The transverse-field Ising model on a pair of 5-rings joined through a linking site, at Γ = 1

With Pauli matrices on 11 sites, H = C − Γ Σ Xᵢ and C = Σ J ZᵢZⱼ over 12 bonds:
J = 2 on 2–3, 4–5, 7–8, 9–10
J = 1 on 1–11, 6–11
J = −1 on 1–2, 1–5, 3–4, 6–7, 6–10, 8–9
Bound the lowest energy E₀.

Bounds are rounded outwards (lower ones down, upper ones up), and the values g(b) are rounded down before they are summed. Errors come from the printed bounds.

C is least, −16, in 2 configurations, such as {1,2,5,6,7,10} down. So −16 − 11×1 = −27 ≤ E₀ ≤ −16. Give each site half of its bonds' energy, of size at most ½Σ|J|. Xᵢ anticommutes with that, so E₀ ≥ −√(1² + 1²) − 10×√(1² + 1.5²) ≥ −19.442.

No off-diagonal element is positive, so E₀ ≥ min Hψ/ψ over configurations, for any ψ > 0 (Barta). Take ψ = r^(C/2) with r = 0.647. If flipping site i raises C by 2bᵢ, then Hψ/ψ = Σ g(bᵢ) with g(b) = −b/2 − 0.647ᵇ, which is at least −1.771 at b = 3, −1.419 at 2, −1.147 at 1, −1 at 0, −1.046 at −1, −1.389 at −2, −2.193 at −3. The worst configuration at each value of C:
C | configurations | down spins of the worst | Hψ/ψ
−16 | 2 | {1,2,5,6,7,10} | 10g(3) + g(2) ≥ −19.129
−14 | 4 | {1,2,5,8,9} | 9g(3) + g(1) + g(0) ≥ −18.086
−12 | 14 | {3,4,8,9} | 8g(3) + 2g(1) + g(−2) ≥ −17.851
−10 | 48 | {1,2,5,6,7} | 7g(3) + g(2) + g(1) + g(−1) + g(−3) ≥ −18.202
−8 | 82 | {1,2,5,7,8,9} | 7g(3) + g(0) + 2g(−1) + g(−3) ≥ −17.682
−6 | 148 | {1,2,5,6,8} | 5g(3) + g(2) + 2g(1) + g(−1) + 2g(−3) ≥ −18
−4 | 278 | {1,2,5,6,7,8} | 5g(3) + g(2) + g(1) + g(−1) + 3g(−3) ≥ −19.046
−2 | 320 | {1,2,5,7,8} | 5g(3) + g(0) + 2g(−1) + 3g(−3) ≥ −18.526
0 | 278 | {3,4,7,8} | 4g(3) + g(1) + 2g(−1) + g(−2) + 3g(−3) ≥ −18.291
2 | 300 | {2,3,5,7,10} | 2g(3) + 4g(1) + g(−2) + 4g(−3) ≥ −18.291
4 | 266 | {2,5,7,8} | 2g(3) + 2g(1) + 2g(−1) + g(−2) + 4g(−3) ≥ −18.089
6 | 144 | {1,2,3,6,8} | g(2) + 3g(1) + 2g(−1) + 5g(−3) ≥ −17.917
8 | 86 | {2,3,5,7,8,10} | 4g(1) + g(−2) + 6g(−3) ≥ −19.135
10 | 60 | {2,3,5,7,8} | 2g(1) + 2g(−1) + g(−2) + 6g(−3) ≥ −18.933
12 | 18 | {2,3,7,8} | 4g(−1) + g(−2) + 6g(−3) ≥ −18.731
So Barta's bound is E₀ ≥ −19.135.

The eigenvector certifies −17.99141 ≤ E₀ ≤ −17.99140. It has mean X ≈ 0.38, and weight ≈ 0.66 on the 2 minima of C. Optimized Barta and Rayleigh bounds, with sizes counted after symmetry, and errors from that upper end relative to the 1.9914 that it gains below −16:
  log ψ ∝ C (1 parameter): −19.128 (57%) and −17.189 (40%)
  a weight per bond (4 parameters): −19.107 (56%) and −17.373 (31%)
  + ZᵢZⱼ at distance 2 (9 parameters): −18.276 (14%) and −17.782 (11%)
  + all ZᵢZⱼ (15 parameters): −18.183 (9.6%) and −17.932 (3.0%)
  + any function of each bᵢ (16 parameters): −18.142 (7.6%) and −17.942 (2.5%)
Minimizing ⟨H⟩ subject only to ⟨O†O⟩ ≥ 0 needs no enumeration. It gives −18.400 (21%; 49 moments) with O spanned by 1 and single Paulis, −18.400 (21%; 88 moments) with bond ZZ too and −18.046 (2.7%; 429 moments, 0.2 s) with all bond strings.

The two simple lower bounds at other fields, each retuned:
Γ | anticommutation ≥ | r | Barta ≥ | E₀ ≤
0.25 | −16.24 | 0.41 | −16.22 | −16.12
3 | −36.71 | 0.845 | −36.25 | −35.03
10 | −111.17 | 0.9507 | −110.97 | −110.60